The spinless Salpeter equation for two quarks of mass 0.25 GeV in the Cornell potential

In the continuum in three dimensions (ħ = c = 1, r in GeV⁻¹), H = 2√(p² + 0.0625) + V(r), with V = −0.25/r + 0.2r. Bound the lowest level E for ℓ = 0, 1 and 2. Gaps are relative to the kinetic energy, without the rest mass.

Bounds are rounded outwards (lower ones down, upper ones up). Gaps and other percentages come from the printed numbers.

Two local substitutes for the root give lower bounds. One is Herbst's inequality, which in the sector ℓ is |p| ≥ C/r with C = 2Γ(ℓ/2 + 1)²/Γ(ℓ/2 + ½)². It's applied after √(p² + 0.0625) ≥ s|p| + 0.25√(1 − s²) for any s in [0, 1]. The other uses that the square root is operator monotone: for any φ(r), 0.0625 + p² ≥ M = 0.0625 + φ′ + (2ℓ + 2)φ/r − φ², so H ≥ V + 2√M if M ≥ 0. From above, the root lies below each tangent (0.0625 + p² + μ²)/(2μ), which gives a Schrödinger operator, and Ritz's method can take it exactly in momentum space. All bounds are proved in interval arithmetic. Brackets show the gap to the best bound on the other side.

For ℓ = 0, where the kinetic energy is about 0.495 (uncertified):
- With C = 2/π and s = 0.8, V + 1.6C/r ≥ 0.7841, with its minimum at r ≈ 2.0, and the mass adds about 0.3000, so E ≥ 1.084 (80%).
- φ = 0.5/r gives M = 0.25/r² + 0.0625 and E ≥ 0.964 (104%), tightest at r ≈ 1.6.
- φ = 0.08/r + 0.204r e^(−0.2r) gives M = 0.0736/r² + 0.0625 + 0.57936e^(−0.2r) − 0.0408r e^(−0.2r) − 0.041616r²e^(−0.4r) and E ≥ 1.427 (10%), tightest at r ≈ 0.75 and 3.6.
- φ = 0.03/r + 0.212r e^(−0.2r) + 0.23r e^(−2r) gives M = 0.0291/r² + 0.0625 + 0.62328e^(−0.2r) − 0.0424r e^(−0.2r) − 0.044944r²e^(−0.4r) + 0.6762e^(−2r) − 0.46r e^(−2r) − 0.09752r²e^(−2.2r) − 0.0529r²e^(−4r) and E ≥ 1.436 (8.6%), tightest at r ≈ 1.3 and 3.8.
- The best φ solves a Klein–Gordon problem: a validated node count shows 0.0625 + p² ≥ max(1.446 − V, 0)²/4, so E ≥ 1.446 (6.6%).
- The nonrelativistic tangent μ = 0.25 adds 0.5 to the level of p²/0.25 + V, at most 1.1910, so E ≤ 1.691 (49%).
- The tangent μ = 0.5 adds 0.625 to the level of p²/0.5 + V, at most 0.9076, so E ≤ 1.533 (18%).
- The radial function e^(−0.5r) has ⟨V⟩ = 19/40 ≈ 0.4750 and ⟨p²⟩ = 0.25, so Jensen's inequality would put its kinetic term below 1.1181. Its momentum density, ∝ p²/(p² + 0.25)⁴, gives about 1.0143, so E ≤ 1.490 (8.9%).
- Polynomials of 4, 6 and 8 terms times e^(−r) give E ≤ 1.47884, 1.47853 and 1.47851 (1 s).
So 1.446 ≤ E ≤ 1.47851, a gap of 6.6%. The last Ritz step gained under 0.1% of that.

For ℓ = 1, where the kinetic energy is about 0.664 (uncertified):
- With C = π/2 and s = 0.88, V + 1.76C/r ≥ 1.4183, with its minimum at r ≈ 3.5, and the mass adds about 0.2375, so E ≥ 1.655 (45%).
- φ = 1.5/r gives M = 2.25/r² + 0.0625 and E ≥ 1.620 (51%), tightest at r ≈ 3.4.
- φ = 0.02/r + 0.24r e^(−0.2r) gives M = 0.0596/r² + 0.0625 + 1.1904e^(−0.2r) − 0.048r e^(−0.2r) − 0.0576r²e^(−0.4r) and E ≥ 1.881 (11%), tightest at r ≈ 4.4.
- φ = 0.3/r + 0.3r e^(−0.2r) − 0.285r e^(−0.5r) gives M = 0.81/r² + 0.0625 + 1.32e^(−0.2r) − 0.06r e^(−0.2r) − 0.09r²e^(−0.4r) − 1.254e^(−0.5r) + 0.1425r e^(−0.5r) + 0.171r²e^(−0.7r) − 0.081225r²e^(−r) and E ≥ 1.919 (5.7%), tightest at r ≈ 2.0 and 5.6.
- The best φ gives E ≥ 1.939 (2.6%).
- The nonrelativistic tangent μ = 0.25 adds 0.5 to the level of p²/0.25 + V, at most 1.7773, so E ≤ 2.278 (51%).
- The tangent μ = 0.58 adds about 0.6878 to the level of p²/0.58 + V, at most 1.3152, so E ≤ 2.003 (9.6%).
- The radial function r e^(−0.58r) has ⟨V⟩ = 9159/11600 ≈ 0.7896 and ⟨p²⟩ = 0.3364, so Jensen's inequality would put its kinetic term below 1.2632. Its momentum density, ∝ p⁴/(p² + 0.3364)⁶, gives about 1.1805, so E ≤ 1.971 (4.8%).
- Polynomials of 4, 6 and 8 terms times r e^(−0.8r) give E ≤ 1.95668, 1.95657 and 1.95657 (1.0 s).
So 1.939 ≤ E ≤ 1.95657, a gap of 2.6%. The last Ritz step gained under 0.1% of that.

For ℓ = 2, where the kinetic energy is about 0.820 (uncertified):
- With C = 8/π and s = 0.91, V + 1.82C/r ≥ 1.8728, with its minimum at r ≈ 4.7, and the mass adds about 0.2073, so E ≥ 2.080 (31%).
- φ = 2.5/r gives M = 6.25/r² + 0.0625 and E ≥ 2.062 (33%), tightest at r ≈ 4.6.
- φ = 4.9/r − 5.38e^(−0.5r) gives M = 0.49/r² + 0.0625 + 20.444e^(−0.5r)/r + 2.69e^(−0.5r) − 28.9444e^(−r) and E ≥ 2.268 (7.7%), tightest at r ≈ 2.3 and 5.9.
- φ = 2/r − 2e^(−0.5r) + 7.7r/(100 + r²) gives M = 6/r² + 0.0625 − 4e^(−0.5r)/r + e^(−0.5r) + 23.1/(100 + r²) − 4e^(−r) + 30.8r e^(−0.5r)/(100 + r²) − 74.69r²/(100 + r²)² and E ≥ 2.302 (3.6%), tightest at r ≈ 2.6 and 5.6.
- The best φ gives E ≥ 2.320 (1.4%).
- The nonrelativistic tangent μ = 0.25 adds 0.5 to the level of p²/0.25 + V, at most 2.2705, so E ≤ 2.771 (55%).
- The tangent μ = 0.66 adds about 0.7547 to the level of p²/0.66 + V, at most 1.6190, so E ≤ 2.374 (6.6%).
- The radial function r² e^(−0.65r) has ⟨V⟩ = 3191/3120 ≈ 1.0228 and ⟨p²⟩ = 0.4225, so Jensen's inequality would put its kinetic term below 1.3929. Its momentum density, ∝ p⁶/(p² + 0.4225)⁸, gives about 1.3216, so E ≤ 2.345 (3.0%).
- Polynomials of 4, 6 and 8 terms times r² e^(−r) give E ≤ 2.33147, 2.33145 and 2.33145 (1.1 s).
So 2.320 ≤ E ≤ 2.33145, a gap of 1.4%. The last Ritz step gained under 0.1% of that.

The step from ℓ = 0 to ℓ = 1 is therefore between 0.460 and 0.511 GeV.